Blume–Capel model on the breathing kagome lattice, with J₁, J₂, J₃ and D

The infinite breathing kagome lattice has sites (0,0), (2,0), (0,2), repeated with periods (5,0) and (0,5), with metric R² = x² + xy + y². Each site has a spin S = 0 or ±1, and H = Σ J SᵢSⱼ + Σ D Sᵢ², counting each pair once, with couplings labelled by symmetry class.

class | R² | example | pairs per site
1 | 4 | (0,0) to (2,0) | 1
2 | 9 | (−3,0) to (0,0) | 1
3 | 19 | (−3,0) to (0,2) | 2

Bound the ground-state energy per site, E₀, for (J₁, J₂, J₃, D) = (3, 1, 1, 3), (−8, −6, 8, 7), (5, 3, −3, 1) and (−3, 2, 1, 2).

With spatial averages Q = ⟨S²⟩ and C = ⟨SᵢSⱼ⟩, the energy per site is E = J₁C₁ + J₂C₂ + 2J₃C₃ + DQ. An inequality that holds in every state of a small cluster can be averaged over all the cluster's symmetry images. That makes it a linear constraint on these moments in any configuration, periodic or not. Below, a, b, c, … are the values on a cluster's sites, in order, and brackets give the classes of their pairs. Each step adds a constraint that the last optimum violates, and minimizes E again. The steps were picked from a wider search, with the final certificate known.

For (3, 1, 1, 3), E = 3Q + 3C₁ + C₂ + 2C₃. Term by term, E ≥ −6 at the moments (Q, C₁, C₂, C₃) = (0, −1, −1, −1).
On the pair a (0,0), b (2,0) [in class 1], a² + b² + 2ab ≥ 0 in all 3² states, so L₁ = Q + C₁ ≥ 0. It was −1 at the last optimum; now linear programming gives E ≥ −3 at (0, 0, −1, −1).
On the equilateral triangle a (5,0), b (0,2), c (2,5) [all pairs in class 3], a² + b² + c² + 2ab + 2ac + 2bc ≥ 0 in all 3³ states, so L₂ = Q + 2C₃ ≥ 0. It was −2; now E ≥ −2 at (1, −1, −1, −1/2).
On (0,0), (2,0), (0,2) [all pairs in class 1], a² + b² + c² + 2ab + 2ac + 2bc ≥ 0 in all 3³ states, so L₃ = Q + 2C₁ ≥ 0. It was −1; now E ≥ −1 at (0, 0, −1, 0).
On (0,−3), (−3,0), (0,0) [all pairs in class 2], a² + b² + c² + 2ab + 2ac + 2bc ≥ 0 in all 3³ states, so L₄ = Q + 2C₂ ≥ 0. It was −2; now E ≥ 0 at (0, 0, 0, 0).
The certificate is E = L₂ + (3/2)L₃ + (1/2)L₄, in which no term is negative. From above, a search of periodic cells suggests S = −1 where x − y ≡ 2 mod 5; S = +1 for 0; otherwise S = 0 (3-site cell). Per cell SᵢSⱼ sums to −1 over 3, −1 over 3 and −2 over 6 pairs, and the moments are (2/3, −1/3, −1/3, −1/3), so E₀ = 0.
Relative to the ordering energy (a uniformly random configuration’s energy minus this one’s), 2, the gap went 300%, 150%, 100%, 50%, 0, and dropping one constraint reopens it to 100% (L₂), 75% (L₃) or 50% (L₄).

For (−8, −6, 8, 7), E = 7Q − 8C₁ − 6C₂ + 16C₃. With L₁ to L₄, E ≥ −15 at (1, 1, 1, −1/2).
On (−3,0), (0,0), (0,2) [bc in class 1; ab in 2; ac in 3], the integer N = 2b−a−c has ⟨N⟩ = 0 and ⟨N²⟩ = 6Q − 4C₁ − 4C₂ + 2C₃, so N(N−1) ≥ 0 gives L₅ = 3Q − 2C₁ − 2C₂ + C₃ ≥ 0. It was −3/2; now E ≥ −21/2 at (1, 1, 1/4, −1/2).
On the sites of L₅, (3b−a−2c)(3b−a−2c−1) ≥ 0 gives L₆ = 7Q − 6C₁ − 3C₂ + 2C₃ ≥ 0. It was −3/4; now E ≥ −10 at (1, 3/4, 1/2, −1/2).
On the sites of L₂, ab + ac + bc ≥ −1 in all 3³ states, so L₇ = 1 + 3C₃ ≥ 0. It was −1/2; now E ≥ −71/9 at (1, 7/9, 5/9, −1/3).
On the sites of L₅, −ab + ac − bc ≥ −1 in all 3³ states, so L₈ = 1 − C₁ − C₂ + C₃ ≥ 0. It was −2/3; now E ≥ −6 at (2/3, 2/3, 0, −1/3).
On the sites of L₅, b² + c² − ab + ac − 2bc ≥ 0 in all 3³ states, so L₉ = 2Q − 2C₁ − C₂ + C₃ ≥ 0. It was −1/3; now E ≥ −16/3 at (2/3, 1/3, 1/3, −1/3).
The certificate is E + 16/3 = 3L₂ + (4/3)L₇ + 4L₈ + 2L₉. Take S = −1 where y ≡ 0 mod 10; S = +1 for 5; otherwise S = 0 (6-site cell). Per cell SᵢSⱼ sums to 2 over 6, 2 over 6 and −4 over 12 pairs, which matches the optimum, so E₀ = −16/3.
Relative to the ordering energy, 14/3 + 16/3 = 10, the gap went 97%, 52%, 47%, 26%, 6.7%, 0, and dropping one constraint reopens it to 3.3% (L₂), 6.7% (L₇), 17% (L₈) or 6.7% (L₉). For general couplings the multipliers are 2J₁ − 2J₂ + D on L₂, (5J₂ + 2J₃ − 4J₁ − 2D)/3 on L₇, J₁ − 2J₂ on L₈ and J₂ − J₁ on L₉. Varying J₂ alone, the proof holds for −34/5 ≤ J₂ ≤ −9/2. Above −9/2 the structure is beaten by S = −1 where y ≡ 0 mod 2; otherwise S = +1 (6-site cell), with moments (1, 1, −1/3, −1/3).

For (5, 3, −3, 1), E = Q + 5C₁ + 3C₂ − 6C₃. With L₁ to L₉, E ≥ −9 at (1, −1/2, −1/2, 1).
On the sites of L₃, ab + ac + bc ≥ −1 in all 3³ states, so L₁₀ = 1 + 3C₁ ≥ 0. It was −1/2; now E ≥ −49/6 at (1, −1/3, −1/2, 1).
On the sites of L₅, ab − ac − bc ≥ −1 in all 3³ states, so L₁₁ = 1 − C₁ + C₂ − C₃ ≥ 0. It was −1/6; now E ≥ −8 at (2/3, −1/3, −1/3, 1).
On (−3,0), (0,2) [in class 3], (a−b)(a−b−1) ≥ 0 gives L₁₂ = Q − C₃ ≥ 0. It was −1/3; now E ≥ −23/3 at (1, −1/3, −1/3, 1).
The certificate is E + 23/3 = (8/3)L₁₀ + 3L₁₁ + L₁₂ + 2(1 − C₃). Take S = −1 where x − y ≡ 0, 7, 8 mod 15; otherwise S = +1 (9-site cell). Per cell SᵢSⱼ sums to −3 over 9, −3 over 9 and 18 over 18 pairs, which matches the optimum, so E₀ = −23/3.
Relative to the ordering energy, 2/3 + 23/3 = 25/3, the gap went 16%, 6.0%, 4.0%, 0, and dropping one constraint reopens it to 16% (L₁₀), 6.0% (L₁₁) or 4.0% (L₁₂). The simpler choice of S = −1 where x − y ≡ 2 mod 5; S = +1 for 0; otherwise S = 0 (3-site cell) has moments (2/3, −1/3, −1/3, −1/3), so the certificate's nonzero terms are L₁₁ = 4/3, L₁₂ = 1 and 1 − C₃ = 4/3, and it lies 3·(4/3) + 1 + 2·(4/3) = 23/3 above the lower bound.

For (−3, 2, 1, 2), E = 2Q − 3C₁ + 2C₂ + 2C₃. With L₁ to L₁₂, E ≥ −53/21 at (6/7, 19/21, −3/7, −1/3).
On the sites of L₁, (a−b)(a−b−1) ≥ 0 gives L₁₃ = Q − C₁ ≥ 0. It was −1/21; now E ≥ −22/9 at (8/9, 8/9, −4/9, −1/3).
On the sites of L₄, ab + ac + bc ≥ −1 in all 3³ states, so L₁₄ = 1 + 3C₂ ≥ 0. It was −1/3; now E ≥ −7/3 at (1, 1, −1/3, −1/3).
The certificate is E + 7/3 = (2/3)L₇ + 2L₁₃ + (2/3)L₁₄ + (1 − C₁). Take S = −1 where y ≡ 0 mod 2; otherwise S = +1 (6-site cell). Per cell SᵢSⱼ sums to 6 over 6, −2 over 6 and −4 over 12 pairs, which matches the optimum, so E₀ = −7/3.
Relative to the ordering energy, 4/3 + 7/3 = 11/3, the gap went 5.2%, 3.0%, 0, and dropping one constraint reopens it to 3.0% (L₁₄). Dropping just L₇ or L₁₃ costs nothing. For general couplings the multipliers are 2J₃/3 on L₇, D on L₁₃, J₂/3 on L₁₄ and −J₁ − D on (1 − C₁). Varying D alone, the proof holds for 0 ≤ D ≤ 3.

The searches whose results were kept took 0.2 s.